Ground state of 30 particles with the Riesz repulsion 1/r² in a 3D harmonic trap

30 identical classical particles move in 3 dimensions, each with the energy U = ρ²/2 at distance ρ from the centre. Each of the 435 pairs adds v = 1/r², with r the straight-line distance. Enclose the lowest energy E₀ over all configurations.

Bounds are rounded outwards (lower ones down, upper ones up). Gaps come from the printed bounds.

The tangent in r² at r = 2.79 gives v ≥ 0.25693 − 0.016504r² (rounded outwards). As Σ_pairs r² ≤ 30 Σρ², each particle is left with U − 0.49512ρ² ≥ 0, and E₀ ≥ 111.7.

The best of 600 numerical descents (point group Cs), with its particles grouped by ρ, and with distances and energies from the unrounded positions:
particles | ρ | nearest r | ΣU | Σv within
4 | 0.91 to 0.94 | 1.5 to 1.51 | 1.708 | 2.635
26 | 2.15 to 2.4 | 1.54 to 1.68 | 68.666 | 47.016
Pairs between rows add 20.722. The total, verified and rounded up, gives E₀ ≤ 140.75.

Let K(x, x′) = Σ_m K_m(ρ, ρ′) P_m(cos γ), with Legendre polynomials of the angle γ at the centre. If each K_m is a positive semidefinite form in a few functions of ρ, then Σ_ij K, with i = j included, is a sum of squares. Subtracting it and sharing the one-body terms among the pairs gives E₀ ≥ 435 min [v − 2K(x, x′) + W(x) + W(x′)] with W = [U − K(x, x)]/29. With functions adapted to the trial configuration above, a semidefinite program picks K at sampled positions, and the minimum is then bounded rigorously on small cells, and far out by the growth of U. Its dual, the relaxed optimum, is a pair distribution that no configuration need have. The table gives its (uncertified) particle count and mean ρ in zones cut midway between the rows above. Gaps are relative to 30a|v′(a)| = 24.7, with a = 1.56 the median nearest distance.
functions for m = 0, 1, … | relaxed optimum | lower bound | gap | seconds
3 1 1 1 | 2.47 at 1.06, 27.53 at 1.94 | 123.3 | 71% | 6.9
4 3 2 1 1 1 | 1 at 0.68, 29 at 2.09 | 135.00 | 23% | 7.4
5 3 3 2 2 1 1 1 | 4.5 at 1.05, 25.5 at 2.27 | 139.55 | 4.9% | 7.4
6 4 4 3 3 2 2 2 1 1 | 4.55 at 0.99, 25.45 at 2.31 | 140.45 | 1.2% | 9.0
7 5 5 4 4 3 3 2 2 2 2 1 1 | 4.46 at 0.98, 25.54 at 2.31 | 140.50 | 1.0% | 8.1

A harmonic costs nothing on a thin shell where its own sum vanishes. On the trial's largest row, the unrounded angles give Σ_ij P_m(cos γ) = 0.001, 0.002, 0.15, 0.15, 0.43, 0.81, 1.03, 19.9, 127.37, 43.99, 13.1, 2.5 for m = 1 to 12. Of the best kernel's gap of 0.25 (with shares from unrounded values), 21% is the trial's Σ_ij K, led by m = 5 (5%), m = 11 (4%) and m = 6 (3%). Passing from sampled positions to whole cells loses 10%, and the rest is pairs above the minimum.

The number n of particles with ρ < 1.5625 is 4 in the trial and 4.46 in the best kernel's relaxed optimum. Once n is fixed, pairs with two, one or no particles there can have separate minima. For n = 4 a new kernel gives 6 × 0.31511 + 104 × 0.3221 + 325 × 0.32349 ≥ 140.52. One more kernel is made for n = 0 to 3 together and one for n = 5 to 30 together (27 s in all), and each n takes the best bound from any kernel, the earlier ones included:
n | E, at least
0 to 1 | 140.86
2 | 140.77
3 | 140.63
4 to 5 | 140.52
6 | 140.56
7 | 140.61
8 | 140.66
9 | 140.72
10 to 30 | 140.78
Bounds above 140.75 rule out all but n = 3 to 9 for a ground state. In all, 140.52 ≤ E₀ ≤ 140.75, a gap of 0.93% against the tangent's 118%.